A bulk donor with Weyl spin–orbit coupling, in a Zeeman field

In effective atomic units, H = ½p² + 0.4σ·p − σ_z − 1/r, with Pauli matrices σ. Enclose E, the lowest level with J_z = L_z + σ_z/2 = 1/2, in the 3D continuum.

Bounds are rounded outwards (lower ones down, upper ones up), and each ε up to which W ≥ 0 is proved is rounded down. Gaps and percentages come from the printed numbers.

Without the attraction, H₀ has the lowest band ½p² − √((0.4p_x)² + (0.4p_y)² + (0.4p_z − 1)²). At its minimum the spin lies along the field, and the energy is E₀ = −0.4²/2 − 1 = −1.08.

Absorbing the coupling into a matrix gauge field costs at most (0.16 + 0.16 + 0.16)/2, so the diamagnetic inequality gives E ≥ −0.5 − 0.24 − 1 = −1.74. Giving 0.355p² to the attraction puts its lowest level in this sector, n = 1, at −0.5/0.71. Then the band of H₀ − 0.355p² starts at −0.4²/0.58 − 1 = −37/29. Together, E ≥ −1.9801. From above, the trial function e^(−λr) with nℓ, m, spin = 1s, 0, ↑ has ⟨H⟩ = 0.5λ² − λ − 1, and λ = 1 gives E ≤ −1.5.

To prove E ≥ ε, show that H − ε has no negative eigenvalue. For a share t of the kinetic energy, write H − ε = [t(p² + λ²)/2 − 1/r] + W. The bracket is diagonal in the Sturmians, which are Coulomb functions with the common exponent λ and ⟨1/r⟩ = 1, here times i^ℓ. Its entries are tλn − 1, with n = radial nodes + ℓ + 1, so only the first few are negative. If W ≥ 0, then W ≥ WP(PWP)⁻¹PW for any projector P (Aronszajn), and with P on a few Sturmians that leaves a finite matrix. For one function φ, with w = ⟨s, Wφ⟩ on each Sturmian s, the determinant changes sign, so that one negative eigenvalue is lifted, if ⟨φ, Wφ⟩ + Σw²/(tλn − 1) < 0. Sturmians left out of a table have w = 0.

Take t = 0.66, λ = 1.2 and ε = −1.73. Then the band of H₀ − 0.33p² starts at −0.4²/0.68 − 1 = −21/17. That is at least ε + tλ²/2 = −1.2548, so W ≥ 0. For the single Sturmian φ with nℓ, m, spin = 1s, 0, ↑,
  Wφ = [0.408/r + 1.01 + 0.4σ·p − σ_z]φ.
The table has each operator's element between s and φ at λ = 1. By scaling, w is their sum with the weights 1.01/1.2 ≈ 0.841667, 0.4 and −1/1.2 ≈ −0.833333, plus 0.408 for s = φ.
s (nℓ, m, spin) | overlap | σ·p | σ_z | w | tλn − 1 | w²/(tλn − 1)
1s, 0, ↑ | 1 | 0 | 1 | 0.4163 | −0.208 | −0.8332
2s, 0, ↑ | −√2/2 | 0 | −√2/2 | −0.005893 | 0.584 | 5.9e-5
2p, 1, ↓ | 0 | −1 | 0 | −0.4000 | 0.584 | 0.2740
2p, 0, ↑ | 0 | √2/2 | 0 | 0.2828 | 0.584 | 0.1369
The last column and ⟨φ, Wφ⟩ = 0.4163 add up to −0.0059 < 0. That lifts the bracket's only negative entry, so E ≥ −1.73.

A mixture φ = Σ c·s does better, at t = 0.43, λ = 1.5 and ε = −1.628. Then the band of H₀ − 0.215p² starts at −0.4²/1.14 − 1 = −65/57. That covers ε + tλ²/2 = −1.14425. With ⟨X⟩ for ⟨s, Xφ⟩ at λ = 1.5,
  w = ⟨s, Wφ⟩ = 0.855·n·c + 0.503⟨1⟩ + 0.4⟨σ·p⟩ − ⟨σ_z⟩.
s (nℓ, m, spin) | c | ⟨1⟩ | ⟨σ·p⟩ | ⟨σ_z⟩ | w | tλn − 1 | w²/(tλn − 1)
1s, 0, ↑ | 20 | 14.7475 | −4.82843 | 14.7475 | 7.8391 | −0.355 | −173.10
2s, 0, ↑ | −3 | −13.428 | 0 | −13.428 | 1.5437 | 0.29 | 8.2173
2p, 1, ↓ | 2 | 2.666667 | −20.00000 | −2.666667 | −0.57200 | 0.29 | 1.13
2p, 0, ↑ | −4 | −5.3333 | 14.142 | −5.3333 | 1.4675 | 0.29 | 7.4261
3s, 0, ↑ | 0 | 2.4495 | 2.7877 | 2.4495 | −0.10232 | 0.935 | 0.0112
3p, 1, ↓ | 0 | −1.33333 | 4.24264 | 1.33333 | −0.30694 | 0.935 | 0.101
3p, 0, ↑ | 0 | 2.6667 | −3.0000 | 2.6667 | −2.5253 | 0.935 | 6.8205
3d, 1, ↓ | 0 | 0 | 3.6569 | 0 | 1.4628 | 0.935 | 2.2885
3d, 0, ↑ | 0 | 0 | −2.9858 | 0 | −1.1943 | 0.935 | 1.5255
Here Σ cw = 145.1 and the last column sums to −145.6. Their total is negative, so E ≥ −1.628.

Now P takes all Sturmians with n ≤ N. The upper bound is Rayleigh–Ritz's in the same shells, with its own λ, and both are checked in interval arithmetic.
N | functions | λ | t | lower | upper | gap/binding | seconds, given λ
1 | 1 | 1.2 | 0.66 | −1.73 | −1.50 | 0.43 | 0.009
2 | 4 | 1.4 | 0.48 | −1.6243 | −1.6060 | 0.034 | 0.009
3 | 9 | 1.4 | 0.47 | −1.61516 | −1.61419 | 0.0018 | 0.009
5 | 25 | 1.4 | 0.47 | −1.6146804 | −1.6146768 | 6.7e-6 | 0.01
7 | 49 | 1.4 | 0.47 | −1.614678867 | −1.614678850 | 3.2e-8 | 0.01
The binding energy obeys 0.534678850 ≤ E₀ − E ≤ 0.534678867, and relative gaps use its lower end. The earlier lower bounds fall short of the best upper one by 23% (diamagnetic inequality), 68% (shared kinetic energy), 22% (one-function projection) and 2.5% (mixture).

Perturbation theory from −1/2 adds −1 at first order, and −0.24 (ℓ = 1) at second order. Its total, −1.740, is below the best lower bound by 23% of the binding energy.

At N = 3 and λ = 1.4, a small t leaves more Sturmians with tλn < 1, and a large t makes W ≥ 0 fail sooner:
t | 1/(tλ) | W ≥ 0 is proved up to ε = | lower
0.05 | 14.3 | −1.1333 | none found
0.1 | 7.14 | −1.1869 | none found
0.3 | 2.38 | −1.4083 | −1.6177
0.47 | 1.52 | −1.6116 | −1.61516
0.73 | 0.978 | −2.0117 | −2.012

The best Ritz function's moments (uncertified), with the first trial's in brackets, are ⟨1/r⟩ ≈ 1.05 (1.00), ⟨r⟩ ≈ 1.42 (1.50), ⟨σ·p⟩ ≈ −0.567 (0) and ⟨σ_z⟩ ≈ 0.976 (1.00). The weights of ℓ = 0, 1 and 2 are 0.8664, 0.1280 and 0.0054, with the rest at higher ℓ.

Other levels, bounded the same way:
sector | level | lower | upper | level − E ≥ | ≤
J_z = −1/2 | 1 | −1.22336 | −1.22335 | 0.39131 | 0.39133
J_z = 3/2 | 1 | −1.21945 | −1.21944 | 0.39522 | 0.39524
J_z = −3/2 | 1 | −1.14329 | −1.14328 | 0.47138 | 0.47140

Varying a factor on the coupling:
factor | E₀ | binding at least | at most
0.3 | −1.0072 | 0.50324 | 0.50325
0.7 | −1.0392 | 0.51734 | 0.51736
1 | −1.08 | 0.53467 | 0.53468
1.4 | −1.1568 | 0.56554 | 0.56557